Bounds on the magnetization curve of the spin-1/2 Heisenberg antiferromagnet on the diamond-decorated diamond lattice, J = (1, 1)

Spins 1/2 sit on the infinite diamond lattice with every bond replaced by a bonded pair of sites, each joined to both its ends. Its 3D cell has ten sites (A1, A2, B1 to B8), and B1(0,−1,0) is B1 shifted by (0,−1,0) cells. Each cell's 20 bonds form two symmetry classes:
class 1, J₁ = 1: A1–B1, A1–B2, A1–B3, A1–B4, A1–B5, A1–B6, A1–B7, A1–B8, A2–B1(0,−1,0), A2–B2, A2–B3(−1,0,0), A2–B4, A2–B5(0,−1,0), A2–B6(−1,0,0), A2–B7(0,0,1), A2–B8(0,0,1) (making a connected net)
class 2, J₂ = 1: B1–B5, B2–B4, B3–B6, B7–B8 (making dimers)
H = Σ J Sᵢ·Sⱼ − h Σ Sᶻᵢ counts each bond once, with ħ = 1. Bound the ground-state energy per site e at every h ≥ 0, and the field h* at which all spins become polarized.

Decimal bounds and ranges are rounded outwards (lower ends down, upper ends up). Gaps come from the rounded bounds.

Let c₁, c₂ be the mean of ⟨S·S⟩ over each class, and m that of ⟨Sᶻ⟩, which by site letter is m = (1/5)m(A) + (4/5)m(B). Then e = (8/5)c₁ + (2/5)c₂ − hm. A piece with total spin T has Tᶻ ≤ T, so any rising line under its levels, plotted against T, is an operator inequality in Tᶻ. Averaged over the piece's symmetry copies, it holds for these means in any state. S₁, S₂, … are a piece's spins as listed, and a sum of spins shares its letter with its quantum number.

The bond A1–B1 has levels −3/4, 1/4 at T = 0, 1, so c₁ ≥ max[−3/4, m(A) + m(B) − 3/4].
The bond B1–B5 likewise gives c₂ ≥ max[−3/4, 2m(B) − 3/4].
(a) On the eight-arm star {A1, B1, B2, B3, B4, B5, B6, B7, B8}, K = S₂+…+S₉ and T = S₁+K give S₁·K = (1/2)T(T+1) − (1/2)K(K+1) − 3/8. Its lowest level for each T is −1, −3/2, −2, −5/2, 2 at T = 1/2, 3/2, 5/2, 7/2, 9/2, and Tᶻ averages to m(A) + 8m(B). So
  8c₁ ≥ max[−5/2, (9/2)m(A) + 36m(B) − 73/4].
(b) On the triangle {A1, B1, B5}, T = S₁+S₂+S₃ gives S₁·S₂ + S₁·S₃ + S₂·S₃ = (1/2)T(T+1) − 9/8. Its lowest level for each T is −3/4, 3/4 at T = 1/2, 3/2, and Tᶻ averages to m(A) + 2m(B). So
  2c₁ + c₂ ≥ max[−3/4, (3/2)m(A) + 3m(B) − 3/2].

Minimizing e under these, with c₁ ≤ 1/4, c₂ ≤ 1/4, |m(A)| ≤ 1/2 and |m(B)| ≤ 1/2, gives a broken line:
h | optimal c₁, c₂ | optimal m(A), m(B) | e ≥
0 to 6/5 | −5/16, −1/8 | −1/8, 5/16 | −11/20 − (9/40)h
6/5 to 9/2 | −5/16, 2/11 | −5/22, 41/88 | −47/110 − (18/55)h
9/2 to 27/5 | −5/16, 1/4 | −1/6, 11/24 | −2/5 − (1/3)h
above 27/5 | 1/4, 1/4 | 1/2, 1/2 | 1/2 − (1/2)h
As e is concave in h, and its slope is at least −1/2, only the corners need proof, each by a positive combination of the inequalities:
  h = 0: e = (4/5)c₁ + (2/5)(2c₁ + c₂) ≥ −1/4 − 3/10 = −11/20
  h = 6/5: e = (6/25)(c₂ − 2m(B)) + (32/25)c₁ + (2/25)(4c₁ + 2c₂ − 3m(A) − 6m(B)) ≥ −9/50 − 2/5 − 6/25 = −41/50
  h = 9/2: e = (4/15)c₁ + (1/30)(16c₁ − 9m(A) − 72m(B)) + (1/5)(4c₁ + 2c₂ − 3m(A) − 6m(B)) ≥ −1/12 − 73/60 − 3/5 = −19/10
  h = 27/5: e = (2/25)(−c₂) + (1/25)(16c₁ − 9m(A) − 72m(B)) + (6/25)(4c₁ + 2c₂ − 3m(A) − 6m(B)) ≥ −1/50 − 73/50 − 18/25 = −11/5

Trial states give upper bounds. In the cone state the spins have azimuth 0° at A1, 0° at A2, 180° at B1, 180° at B2, 180° at B3, 180° at B4, 180° at B5, 180° at B6, 180° at B7, 180° at B8 in every cell, and one polar angle θ. So e ≤ −(3/10) sin²θ + (1/2) cos²θ − (1/2)h cos θ, which is least at cos θ = (5/16)h, up to 1.
State 1 has A1 and A2 down and the rest up: c₁ = −1/4, c₂ = 1/4 and m = 3/10, so e ≤ −3/10 − (3/10)h.
State 2 has all spins up: c₁ = 1/4, c₂ = 1/4 and m = 1/2, so e ≤ 1/2 − (1/2)h.

The pieces are added one at a time below. Gaps are relative to 0.300, the size of the trial energy at h = 0. The last column is what the inequalities allow once e is at most the trial energy, before that is rounded.
h | e ≥ from bonds | with (a) | with (b) | e ≤ | gap | m over its saturated value
0 | −1.500 | −0.800 | −0.550 | −0.300 (state 1) | 83% | ≤ 0.71
1 | −1.500 | −0.888 | −0.775 | −0.600 (state 1) | 58% | 0.10 to 0.73
2 | −1.700 | −1.150 | −1.082 | −0.900 (state 1) | 61% | 0.35 to 0.77
3 | −2.000 | −1.500 | −1.410 | −1.200 (state 1) | 70% | 0.43 to 0.84
4 | −2.300 | −1.850 | −1.737 | −1.500 (state 2) | 79% | 0.48 to 1.00
5 | −2.600 | −2.200 | −2.067 | −2.000 (state 2) | 22% | 0.62 to 1.00

Above h = 27/5 the lower bound equals the polarized state's energy, so h* ≤ 27/5. The cone is lower than that state up to h = 16/5. Small tilts εu, with u = 4, 4, −1, −1, −1, −1, −1, −1, −1, −1 on A1, A2, B1, B2, B3, B4, B5, B6, B7, B8, do better. As Σ(uᵢ − uⱼ)² is 400 and 0 by class, they change a cell's energy by ε²/2 times hΣSᵢuᵢ² − ΣJSᵢSⱼ(uᵢ − uⱼ)² = 20h − 100, which is negative for h < 5. So 5.000 ≤ h* ≤ 5.400.